Relaxation rate of a birth–death process with stimulated and spontaneous emission

A count n = 0, 1, 2, … rises by one at rate b(n) = 0.1n(n − 1) + 2(n + 1) (pairwise autocatalysis + stimulated and spontaneous emission) and falls by one at rate d(n) = 0.5n(n + 3) + 3 min(n, 3) (recombination with an excess partner + service). Bound the generator's gap Δ, with no cut-off on n.

Bounds are rounded outwards (lower ones down, upper ones up), and the constant B in Hardy's inequality is rounded up. Percentages come from the printed bounds.

For any observable f, the differences f(n+1) − f(n) decay under a tridiagonal matrix whose row n is −d(n), a(n) = b(n) + d(n+1), −b(n+1). Constants drop out, so its lowest level is Δ. A positive trial vector with successive ratios v(n) gives Chen's Barta-type bound Δ ≥ inf κ(n), κ = a(n) − d(n)/v(n−1) − b(n+1)v(n).
With v = 1, κ = 0.8n for n ≥ 3, and runs 3, 3.8, 4.6, 2.4, 3.2, 4, …. Its least value is at n = 3, so Δ ≥ 12/5.
With v = 21/20, κ = (79n² + 3219n + 960)/4200 for n ≥ 3, and runs 2.8, 3.73, 4.69, 472/175, 151/42, 4.53, …. Its least value is at n = 3, so Δ ≥ 472/175.

From π(n+1)/π(n) = b(n)/d(n+1), the equilibrium π runs 0.61, 0.25, 0.089, 0.031, 0.012, 0.0044, …, with median 0. Hardy's inequality gives Δ ≥ 1/(4B), where B is the largest product of a tail's probability and the resistance Σ1/(πb) between it and the median. From the unrounded π, the largest is 0.385 × 0.813 for n ≥ 1. So Δ ≥ 1/(4 × 0.314) ≥ 0.796.

To force κ ≥ x, take p(n) = b(n+1)v(n) from the pivots p(n) = a(n) − x − b(n)d(n)/p(n−1):
n | b | d | a | p at x = 3.48, rounded down | at 3.49, up
0 | 2 | 0 | 7 | 3.52 | 3.51
1 | 4 | 5 | 15 | 5.838 | 5.812
2 | 6.2 | 11 | 24.2 | 9.037 | 8.976
3 | 8.6 | 18 | 31.6 | 10.99 | 10.87
4 | 11.2 | 23 | 40.2 | 13.28 | 13.02
5 | 14 | 29 | 50 | 15.94 | 15.33
6 | 17 | 36 | 61 | 19.12 | 17.59
7 | 20.2 | 44 | 73.2 | 23.23 | 19.19
8 | 23.6 | 53 | 86.6 | 29.27 | 17.94
9 | 27.2 | 63 | 101.2 | – | 2.192
10 | 31 | 74 | 117 | – | −933
As p(8) ≥ b(9), continue with v = 1. Then κ(9 + j) − 3.48 ≥ 0.8j + 3.72 ≥ 0, so Δ ≥ 3.48. The pivot −933 shows that a finite block has a level at or below 3.49, so Δ ≤ 3.49.

The same two tests, with x optimized:
pivots kept | tail v | Δ ≥ | Δ ≤ | width over the best upper bound | seconds
2 | 9/8 | 2.99 | 5.01 | 58% | 0.03
4 | 21/20 | 3.415 | 3.91 | 14% | 0.01
6 | 1 | 3.463 | 3.60 | 3.9% | 0.02
9 | 1 | 3.4825 | 3.496 | 0.39% | 0.02
11 | 1 | 3.48443 | 3.4867 | 0.065% | 0.03
13 | 1 | 3.48473 | 3.48505 | 0.0092% | 0.03
15 | 1 | 3.48477 | 3.48482 | 0.0014% | 0.02

So 3.48477 ≤ Δ ≤ 3.48482, a width of 0.0014% of the upper bound. Hardy reaches 23% of that bound, and v = 21/20 reaches 77%. The test function n has ⟨b⟩/Var n ≈ 3.28/0.937, about 1.00 times that bound (uncertified).